A sum of squares for a compass model on a graph of five sites and five bonds

Each site has a spin ½ with Pauli matrices X, Y, Z, and a string is a product of these. Enclose the lowest eigenvalue E₀ of
  (a) H = −2Z₁Z₂ − 2Y₁Y₃ − 2X₂X₃ − 2Z₃Z₄ − X₄X₅
  (b) H = −2X₁X₂ + 3Y₁Y₃ + 3Z₂Z₃ − 2X₃X₄ + Z₄Z₅

Bounds are rounded outwards (lower ones down, upper ones up). Unless stated otherwise, percentages come from the rounded numbers as printed.

(a) Giving each term its own lowest eigenvalue, E₀ ≥ −9. The aim is to write the energy as a constant plus squares A†A, whose means cannot be negative. In A†A, two strings with real coefficients leave a cross term only if they commute, and a relative factor i reverses that. Take
  A₁ = 4 − 4Y₁Y₃ − 4X₂X₃ − 3iZ₁Y₂X₃ + 3iX₁Z₂Y₃ − iZ₃Y₄X₅
    A₁†A₁ = 67 − 32Y₁Y₃ − 32X₂X₃ − 48Z₁Z₂ − 8Y₁X₃Y₄X₅ + 8X₂Y₃Y₄X₅
  A₂ = 6Z₃ − 6Z₄ + 2iY₁X₃ − 2iX₂Y₃ + 3iY₄X₅
    A₂†A₂ = 89 − 72Z₃Z₄ − 24Y₁Y₃ − 24X₂X₃ − 36X₄X₅ + 12Y₁X₃Y₄X₅ − 12X₂Y₃Y₄X₅
Let W = 3A₁†A₁ + 2A₂†A₂, and compare it with the energy term by term:
operator | coefficient in W | in 72H
Z₁Z₂ | 3·(−48) = −144 | −144
Y₁Y₃ | 3·(−32) + 2·(−24) = −144 | −144
X₂X₃ | 3·(−32) + 2·(−24) = −144 | −144
Z₃Z₄ | 2·(−72) = −144 | −144
X₄X₅ | 2·(−36) = −72 | −72
Y₁X₃Y₄X₅ | 3·(−8) + 2·12 = 0 | 0
X₂Y₃Y₄X₅ | 3·8 + 2·(−12) = 0 | 0
1 | 3·67 + 2·89 = 379 | 0
So 72H = W − 379. As ⟨W⟩ ≥ 0, E₀ ≥ −379/72 ≥ −5.2639.

For an upper bound, take these blocks side by side (unnormalized, with Z = 1 on ↑):
  7|↑↑↓⟩ + |↑↓↑⟩ + 3|↓↑↑⟩ + 5|↓↓↓⟩ on sites 1, 2 and 3, with ⟨Z₃⟩ = −16/21, ⟨Y₁Y₃⟩ = 8/21, ⟨Z₁Z₂⟩ = 16/21, ⟨X₂X₃⟩ = 11/21
  2|↑↑⟩ − |↑↓⟩ − 2|↓↑⟩ + 7|↓↓⟩ on sites 4 and 5, with ⟨Z₄⟩ = −24/29, ⟨X₄X₅⟩ = 16/29
A term's mean is the product of its parts' means in the blocks. This gives ⟨H⟩ = −2·(16/21) − 2·(8/21) − 2·(11/21) − 2·(−16/21)·(−24/29) − 16/29 = −3134/609 ≤ −5.1461.

Hence −5.2639 ≤ E₀ ≤ −5.1461, a gap of 2.3% of the trial energy's depth below the spectrum's mean (at 0). Numerically (uncertified) E₀ ≈ −5.2520, so the upper bound has 90% of the slack. Of the unrounded lower bound's slack in the ground state, in shares rounded to add up, the squares in turn hold 59%, 41%.

(b) Term by term, E₀ ≥ −11. Take
  A₁ = 9 + 9Y₁Y₃ + 9Z₂Z₃ − 5iX₁Y₂Z₃ + 5iZ₁X₂Y₃ − 3iX₃Y₄Z₅
    A₁†A₁ = 302 + 162Y₁Y₃ + 162Z₂Z₃ − 180X₁X₂ − 54Y₁Z₃Y₄Z₅ + 54Z₂Y₃Y₄Z₅
  A₂ = 6X₃ − 5X₄ + 3iY₁Z₃ − 3iZ₂Y₃ + 3iY₄Z₅
    A₂†A₂ = 88 − 60X₃X₄ + 36Y₁Y₃ + 36Z₂Z₃ + 30Z₄Z₅ + 18Y₁Z₃Y₄Z₅ − 18Z₂Y₃Y₄Z₅
Let W = A₁†A₁ + 3A₂†A₂:
operator | in W | in 90H
X₁X₂ | −180 | −180
Y₁Y₃ | 162 + 3·36 = 270 | 270
Z₂Z₃ | 162 + 3·36 = 270 | 270
X₃X₄ | 3·(−60) = −180 | −180
Z₄Z₅ | 3·30 = 90 | 90
Y₁Z₃Y₄Z₅ | −54 + 3·18 = 0 | 0
Z₂Y₃Y₄Z₅ | 54 + 3·(−18) = 0 | 0
1 | 302 + 3·88 = 566 | 0
So 90H = W − 566. Thus E₀ ≥ −283/45 ≥ −6.2889.

For an upper bound, take these blocks side by side:
  4|↑↑↑⟩ − 6|↑↑↓⟩ − 5|↑↓↑⟩ + 5|↓↑↓⟩ + 6|↓↓↑⟩ − 4|↓↓↓⟩ on sites 1, 2 and 3, with ⟨X₃⟩ = −48/77, ⟨X₁X₂⟩ = 48/77, ⟨Y₁Y₃⟩ = −40/77, ⟨Z₂Z₃⟩ = −45/77
  |↑↑⟩ − 2|↓↑⟩ on sites 4 and 5, with ⟨X₄⟩ = −4/5, ⟨Z₄Z₅⟩ = −3/5
This gives ⟨H⟩ = −2·(48/77) + 3·(−40/77) + 3·(−45/77) − 2·(−48/77)·(−4/5) − 3/5 = −474/77 ≤ −6.1558.

Hence −6.2889 ≤ E₀ ≤ −6.1558, a gap of 2.2% of the trial energy's depth below the spectrum's mean (at 0). Numerically E₀ ≈ −6.2713, so the upper bound has 87% of the slack. The squares hold 72%, 28%.